Counting the vibrational levels of ⁴⁰Ca²⁺–⁸⁴Kr

Let ρ = r/(2.9 Å) > 0 be the scaled separation in ⁴⁰Ca²⁺–⁸⁴Kr, and u = 1/ρ. Without rotation, in cm⁻¹,

H = −B d²/dρ² + V, B = 0.07405, V = −6740u⁴ − 6420u⁶ − 30280u⁸ + 71730u¹⁰ − 45300u¹² + 9390u¹⁴.

B belongs to the reduced mass 27.07 daltons. V was fitted to counterpoise-corrected CCSD(T) energies in a diffuse triple-zeta basis from 2.2 to 7.3 Å (rms error 0.7% of the depth), so its coefficients are not the true long-range constants. The rounded numbers define H, whose continuum starts at 0.

Bound the number N of negative eigenvalues, and the scattering length of this model. All claims are about this model, not about experiment.

Bounds on the scattering length, and figures marked "at least" or "at most", are rounded outwards (lower ones down, upper ones up).

The substitution ψ(ρ) = ρφ(u) turns ⟨H⟩/B into ∫(φ′² + qφ²)du, where bound states have φ(0) = 0, and

q = V/(Bu⁴) ≈ −91020 − 86700u² − 408900u⁴ + 968700u⁶ − 611700u⁸ + 126800u¹⁰.

The long tail is now a finite well, since q ≥ 0 beyond u ≈ 1.23840. Bargmann's bound is the integral of u|q| over that well, about 69795.9 + 50980.04 + 245841.31 − 669863.3 + 519037.39 − 137502.28 = 78289.06, so N ≤ 78289.

The curve Au⁶ − Cu⁴ is solvable at zero energy, by u·exp(−√(A/B)u²/2) times Laguerre polynomials, and gains a level each time C/√(AB) passes 3, 7, 11, …. It lies under V for A = 11000 and C = 18860, as 12120 − 17420u² − 30280u⁴ + 71730u⁶ − 45300u⁸ + 9390u¹⁰ ≥ 0. Then C/√(AB) = 660.82, so N ≤ 165.

By Sturm's oscillation theorem, N is the number of nodes of the solution of φ″ = qφ that decays into the repulsive wall; it need not vanish at u = 0. Enclose q between staircases and integrate from a point beyond which q ≥ 0. The higher staircase, started with φ = 0, raises H and can only lose nodes. The lower one, started with φ′ = 0, can only gain them. On 5 steps of 0.25, with the phase 0.25√(−q) of each step in units of π:

u | q at most | phase | nodes so far | q at least | phase | nodes so far
1.25 to 1 | 6000 | – | 0 | −103000 | 25.54 | 26
1 to 0.75 | −102000 | 25.42 | 25 | −151000 | 30.92 | 56
0.75 to 0.5 | −125000 | 28.13 | 53 | −151000 | 30.92 | 87
0.5 to 0.25 | −97000 | 24.78 | 78 | −126000 | 28.25 | 116
0.25 to 0 | −91000 | 24.01 | 102 | −98000 | 24.91 | 141

These staircases give 102 ≤ N ≤ 141. Once the two counts agree, no level crosses zero between the staircases, and the scattering length −2.9φ′(0)/φ(0) Å lies between theirs. Starting from u = 1.3:

steps | N | scattering length (Å) | time
16 | 120 to 133 | no bound | 50 ms
64 | 124 to 127 | no bound | 200 ms
256 | 125 to 126 | no bound | 30 ms
1024 | 126 | [265, 1255] | 100 ms
4096 | 126 | [537, 746] | 500 ms
16384 | 126 | [610, 661] | 1.8 s
65536 | 126 | [628, 642] | 7.1 s

So ⁴⁰Ca²⁺–⁸⁴Kr has exactly 126 vibrational levels in this model. Bargmann's integral is 621 times that, and the solvable curve has 39 too many. The semiclassical count, the integer part of ∫√(−q)du/π + 1/4 = 126.300, is right. Gribakin and Flambaum's estimate of the length is −874.914 tan 125.8002426π = 634.6 Å, which is not excluded. Some other isotopes, with 65536 steps:

pair | B | semiclassical | N | scattering length (Å)
⁴⁰Ca²⁺–⁸²Kr | 0.07463 | 125.81 | 125 | [−1290, −1263]
⁴⁰Ca²⁺–⁸⁶Kr | 0.07348 | 126.79 | 126 | [−1130, −1107]
⁴²Ca²⁺–⁸²Kr | 0.07223 | 127.88 | 127 | [−2234, −2172]
⁴⁴Ca²⁺–⁸⁶Kr | 0.06893 | 130.90 | 130 | [−2768, −2678]

Gaps and ratios use the printed bounds unless stated. Intermediate decimals and uncertified values are each rounded from full precision.